Pair binding on an eight-site piece of the triangular lattice in the repulsive Hubbard model, over a range of U

The sites, with one orbital each, lie on a triangular grid:

 1   2   3   4   5
   6           7   8

The 10 nearest-neighbour bonds are 1–2–3–4–5, 7–8, 1–6, 2–6, 4–7, 5–7 and 5–8. The Hamiltonian is H = −t Σ hᵢⱼ + U Σ nᵢ↑nᵢ↓, where hᵢⱼ = Σσ (c†ᵢσ cⱼσ + h.c.) hops along a bond. Here t = 1, so energies are in units of t.

E(N) is the lowest energy of this finite model with N electrons, and Δ = E(14) + E(12) − 2E(13) is negative when a pair binds. What is its sign throughout 4 ≤ U ≤ 8?

Lower bounds are rounded down, intervals where Δ's sign is proved are rounded inwards, and those that contain a change of sign outwards. Percentages come from the printed intervals.

The one-electron levels are −2.671, −2.159, −0.775, 0.350, 1 (twice), 1.320 and 1.934, so 13 free electrons leave an open shell, with one in the orbital at 1.320. Values on a grid prove nothing in between, but each E is a minimum of functions linear in U, and so is concave. It therefore lies above the chord through any two lower bounds, between their points, and below the straight line ⟨H(U)⟩ of any one trial state, whose slope is that state's number of doubly occupied sites. The lower bounds below come from verified Cholesky factorizations (the numbers of multiplets are 784 for N = 12, 224 for N = 13 and 64 for N = 14; 0.4 s in all), and the lines from the lowest state at each point, rounded upwards.

U | E(12) ≥ | line above E(12) | E(13) ≥ | line above E(13) | E(14) ≥ | line above E(14)
4 | 10.4789 | −5.7992 + 4.0696U | 15.4692 | −4.8157 + 5.0713U | 20.4955 | −3.6515 + 6.0368U
5 | 14.5386 | −5.717 + 4.0512U | 20.5304 | −4.7322 + 5.0526U | 26.5271 | −3.6082 + 6.0271U
5.3 | 15.7533 | −5.6955 + 4.047U | 22.0455 | −4.7102 + 5.0483U | 28.3349 | −3.5969 + 6.0249U
6 | 18.5833 | −5.6503 + 4.039U | 25.5748 | −4.5462 + 5.0202U | 32.5508 | −3.5732 + 6.0207U
8 | 26.6452 | −5.5512 + 4.0246U | 35.6065 | −4.4926 + 5.0124U | 44.5837 | −3.5208 + 6.0131U

The lines above E(13) from U = 4 and 5 meet at U ≈ 4.46524, at a height of 17.8289. The rival chord, under the mean of E(12) and E(14), is at 17.8346 there and clears both ends too, so Δ > 0 on that whole interval. Between U = 8 and 6, the chord under the mean of E(12) and E(14) minus the line −4.4926 + 5.0124U above E(13) goes from 0.00785 to −0.01475, which gives Δ > 0 from 8 down to 7.31. Between U = 6 and 8, the chord under E(13) minus the line −4.61175 + 5.02985U above the mean of E(12) and E(14) goes from 0.00745 to −0.02055, which gives Δ < 0 from 6 up to 6.53. The points were chosen one at a time, each near the middle of a stretch that was still open, skipping any where Δ is numerically near 0 at both ends. Using every interval's chords and the lines from its two ends, they decide this much:

point added | proved | share of the range left open
4 and 8 | Δ > 0 on (4, 4.44) and (7.6, 8) | 79%
6 | Δ > 0 on (4, 4.56) and (7.31, 8); Δ < 0 on (5.68, 6.53) | 48%
5 | Δ > 0 on (4, 5.11) and (7.31, 8); Δ < 0 on (5.49, 6.53) | 29%
5.3 | Δ > 0 on (4, 5.14) and (7.31, 8); Δ < 0 on (5.22, 6.53) | 22%

Δ changes sign somewhere in 5.14 ≤ U ≤ 5.22. Δ changes sign somewhere in 6.53 ≤ U ≤ 7.31. Repulsion alone thus binds a pair here: at U = 6, two copies of the cluster gain at least 0.0149 (in units of t) by holding 12 and 14 electrons instead of 13 each.